A conformal image of the disc, of degree 9

The region is the image of |z| < 1 under f = z + z⁴/12 − 2z⁹/27. Bound the lowest eigenvalue λ of the continuum −∇² with a hard wall.

Bounds are rounded outwards (lower ones down, upper ones up). Gaps and percentages come from the printed bounds.

Here f′ = 1 + z³/3 − 2z⁸/3, and 1/3 + 2/3 ≤ 1, so Re f′ > 0 and f is one-to-one, though the wall has a cusp wherever f′ vanishes on the rim. Pulled back to the disc, with z = r exp(iθ), the problem is −∇²ψ = λ|f′|²ψ. The area is π(1 + 1/36 + 4/81) ≤ 1.07717π, so with j = 2.4048255…, Faber–Krahn gives λ ≥ j²/1.07717 ≥ 5.368. The trial state 1 − r² gives λ ≤ 1/(1/6 + 1/1080 + 2/4455) ≤ 5.951. The torsion function solves −∇²w₁ = |f′|² term by term:

source | term of w₁ | ∫source×w₁/π
1 | (1 − r²)/4 | 827/6480
r⁶/9 | (1 − r⁸)/576 | 0.00144
4r¹⁶/9 | (1 − r¹⁸)/729 | 0.00129
2r³/3 × cos 3θ | (r³ − r⁵)/24 × cos 3θ | 1/1440
−4r¹¹/9 × cos 5θ | −(r⁵ − r¹³)/324 × cos 5θ | 0.00002
−4r⁸/3 × cos 8θ | −(r⁸ − r¹⁰)/27 × cos 8θ | 1/3645

The last column adds up to m₁ ≤ 0.13135. The disc with the same torsional rigidity πm₁ has a lower level (Kohler-Jobin), so λ ≥ j²/√(8m₁) ≥ 5.6416. Iterate −∇²wₙ₊₁ = |f′|²wₙ exactly, with mₙ = ∫|f′|²wₙ/π and m₀ = area/π. Then wₙ has the energy m₂ₙ₋₁/m₂ₙ, an upper bound, and the variance m₂ₙ₋₂/m₂ₙ − (m₂ₙ₋₁/m₂ₙ)². From below, Payne–Rayner's (∫ψ)² ≥ (4π/λ)∫ψ² gives λ²ⁿ⁺¹ ≥ 4/m₂ₙ, and Temple can use λ₂ ≥ 10.7, twice Faber–Krahn's bound (Krahn–Szegő).

n | m₂ₙ₋₁ | m₂ₙ | variance | Payne–Rayner | Temple | upper | Temple's gap/upper | time so far
1 | 0.1313499 | 0.02193130 | 13.245 | 5.6710 | 3.177 | 5.990 | 47% | 2 ms
2 | 0.003792449 | 0.0006596504 | 0.194 | 5.7088 | 5.710 | 5.750 | 0.70% | 20 ms
3 | 0.0001148636 | 2.000524×10⁻⁵ | 0.0070 | 5.7183 | 5.7402 | 5.7417 | 0.026% | 0.1 s

The best mixtures of the first two, three and four iterates put λ in [5.723, 5.743], [5.741319, 5.741376] and [5.741373, 5.741374]. Against the last upper bound, Faber–Krahn is 6.5% too low, and Kohler-Jobin 1.7%.